Contact forces on a line: energy bounds for ABCD with masses 4 : 1 : 1 : 3

Particles on a continuous line, at zero total momentum, have H = Σpᵢ²/2mᵢ − Σgᵢⱼ δ(xᵢ − xⱼ), with ħ = 1, masses m_A = 4, m_B = 1, m_C = 1 and m_D = 3, and couplings g_AB = 1, g_AC = 2, g_AD = 4, g_BC = 1, g_BD = 4 and g_CD = 4. Bound the bottom E of the spectrum of ABCD, and test its stability.

Bounds given as decimals are rounded outwards (lower ones down, upper ones up), and decimal values of ε down. Percentages come from the printed numbers.

Pairs. If the kinetic energy is shared out as Σaᵢⱼpᵢⱼ², with pᵢⱼ conjugate to xᵢ − xⱼ, each attractive pair contributes at least −g²/4a. With μ the reduced mass, the naive a = 1/(6μ) drops the pairs' overall motion, and Hall and Post's a = (mᵢ + mⱼ)/(2μΣm) does not. Their optimized version also mixes spectators' momenta into each pᵢⱼ (particles are numbered alphabetically). Percentages are gaps to the best upper bound, relative to its size.
The attractive pairs AB, AC, AD, BC, BD and CD get a = (5/24, 5/24, 7/72, 1/3, 2/9, 2/9) and E ≥ −6/5 − 24/5 − 288/7 − 3/4 − 18 − 18 = −2349/28 (124%), or a = (25/72, 25/72, 49/216, 2/9, 8/27, 8/27) and E ≥ −18/25 − 72/25 − 864/49 − 9/8 − 27/2 − 27/2 ≥ −49.36 (32%). With p₁₂ = (p₁ − p₂)/2 + (29/90)p₃ + (1/3)p₄, p₁₃ = (p₁ − p₃)/2 + (21/74)p₂ + (23/74)p₄, p₁₄ = (p₁ − p₄)/2 − (1/13)p₂ − (1/26)p₃, p₂₃ = (p₂ − p₃)/2 − (2/33)p₁ − (7/132)p₄, p₂₄ = (p₂ − p₄)/2 − (16/43)p₁ − (15/43)p₃ and p₃₄ = (p₃ − p₄)/2 − (1/3)p₁ − (23/72)p₂, the shares can be a = (0.11437, 0.22106, 0.26098, 0.15754, 0.47837, 0.42331), rounded down, and E ≥ −41.44 (11%).

Orderings. Cut space into the orderings of the particles, and split each contact's g into shares y and y′ for the two orderings that meet there. In one ordering, give the particles numbers u that step up by y from left to right. Completing the squares |∂ᵢΨ + 2mᵢuᵢΨ|², with Σmu shifted to 0, absorbs those shares and leaves the energy ε = −2[Σmu² − (Σmu)²/Σm], so E ≥ min ε. One choice is y = g/2. Another is Barta's, 2mᵢuᵢ = −∂ᵢ ln ψ for ψ = exp(−Σκᵢⱼ|xᵢ − xⱼ|) with κ = μg, and then ε is ψ's local energy. Mirror images are counted together.
Here κ = 4/5 (AB), 8/5 (AC), 48/7 (AD), 1/2 (BC), 3 (BD) and 3 (CD).
ordering | ε for y = g/2 | 2mu from ψ | its ε
ABCD | −32 | −324/35, −27/10, −9/10, 90/7 | −42.32
ABDC | −394/9 | −324/35, −27/10, 48/7, 51/10 | −35.20
ACBD | −382/9 | −324/35, −19/10, −17/10, 90/7 | −41.52
ACDB | −56 | −324/35, −19/10, 48/7, 43/10 | −29.60
ADBC | −448/9 | −324/35, 6/7, 33/10, 51/10 | −29.29
ADCB | −448/9 | −324/35, 6/7, 41/10, 43/10 | −28.49
BACD | −328/9 | −43/10, −268/35, −9/10, 90/7 | −44.53
BADC | −328/9 | −43/10, −268/35, 48/7, 51/10 | −37.42
BCAD | −250/9 | −43/10, −41/10, −156/35, 90/7 | −47.69
BDAC | −40 | −43/10, −48/7, 212/35, 51/10 | −34.68
CABD | −262/9 | −51/10, −212/35, −17/10, 90/7 | −46.59
CBAD | −22 | −51/10, −33/10, −156/35, 90/7 | −48.49
Halving is limited by ACDB, where u = (0, 1, 3, 5) and E ≥ −2[53 − 15²/9] = −56 (50%). Barta's choice is limited by CBAD, and gives E ≥ −48.49 (30%).

Best shares. Maximizing min ε, with y + y′ ≥ g at each contact, is a convex problem, whose solution is rounded here. The last column compares its multipliers with the orderings' probabilities in the best one-term trial state, each rounded so that they add up to 1.
ordering | y | ε | probability
ABCD | −0.041, 0.831, 2.356 | −37.58 | 0.030 / 0.028
ABDC | −0.106, 2.419, 1.644 | −37.57 | 0.065 / 0.067
ACBD | 0.44, 0.169, 2.6 | −37.59 | 0.031 / 0.031
ACDB | 0.37, 2.136, 1.4 | −37.56 | 0.072 / 0.082
ADBC | 1.698, 1.581, 0.794 | −37.56 | 0.086 / 0.094
ADCB | 1.734, 1.864, 0.206 | −37.58 | 0.097 / 0.106
BACD | 1.041, 0.519, 2.35 | −37.57 | 0.069 / 0.062
BADC | 1.106, 2.03, 1.65 | −37.58 | 0.150 / 0.146
BCAD | 0.16, 1.481, 2.266 | −37.58 | 0.097 / 0.088
BDAC | 1.326, 1.97, 1.63 | −37.58 | 0.152 / 0.159
CABD | 1.56, −0.045, 2.674 | −37.58 | 0.065 / 0.060
CBAD | 0.84, 1.045, 2.302 | −37.58 | 0.086 / 0.077
So E ≥ −37.59, and with six decimals in y, E ≥ −37.58 (0.48%, 0.1 s).

Upper bounds. The state exp(−Σ c × gap between neighbours) is continuous if each rate c depends only on the two groups that the gap separates, and an ordering then has weight Π1/c, as does its mirror image.
Barta's ψ has c = 324/35 (A|BCD), 43/10 (B|ACD), 51/10 (C|ABD), 90/7 (D|ABC), 837/70 (AB|CD), 781/70 (AC|BD) and 42/5 (AD|BC), and the weighted mean of its unrounded ε gives E ≤ −37.10. Rates (9.9, 4.5, 5.1, 12, 12, 11, 8.5) give −37.26, and a sum of six such terms gives −37.40 (5.3 s).

Result. The same method bounds the fragments, whose energies are the break-up thresholds. For the whole cluster, −37.58 ≤ E ≤ −37.40. The thresholds obey E(ACD) ≥ −26.00, E(ABD) ≥ −22.88, E(BC) + E(AD) ≥ −13.97 and E(BCD) ≥ −13.91, and the rest are no lower than the last, so ABCD is stable by at least 11.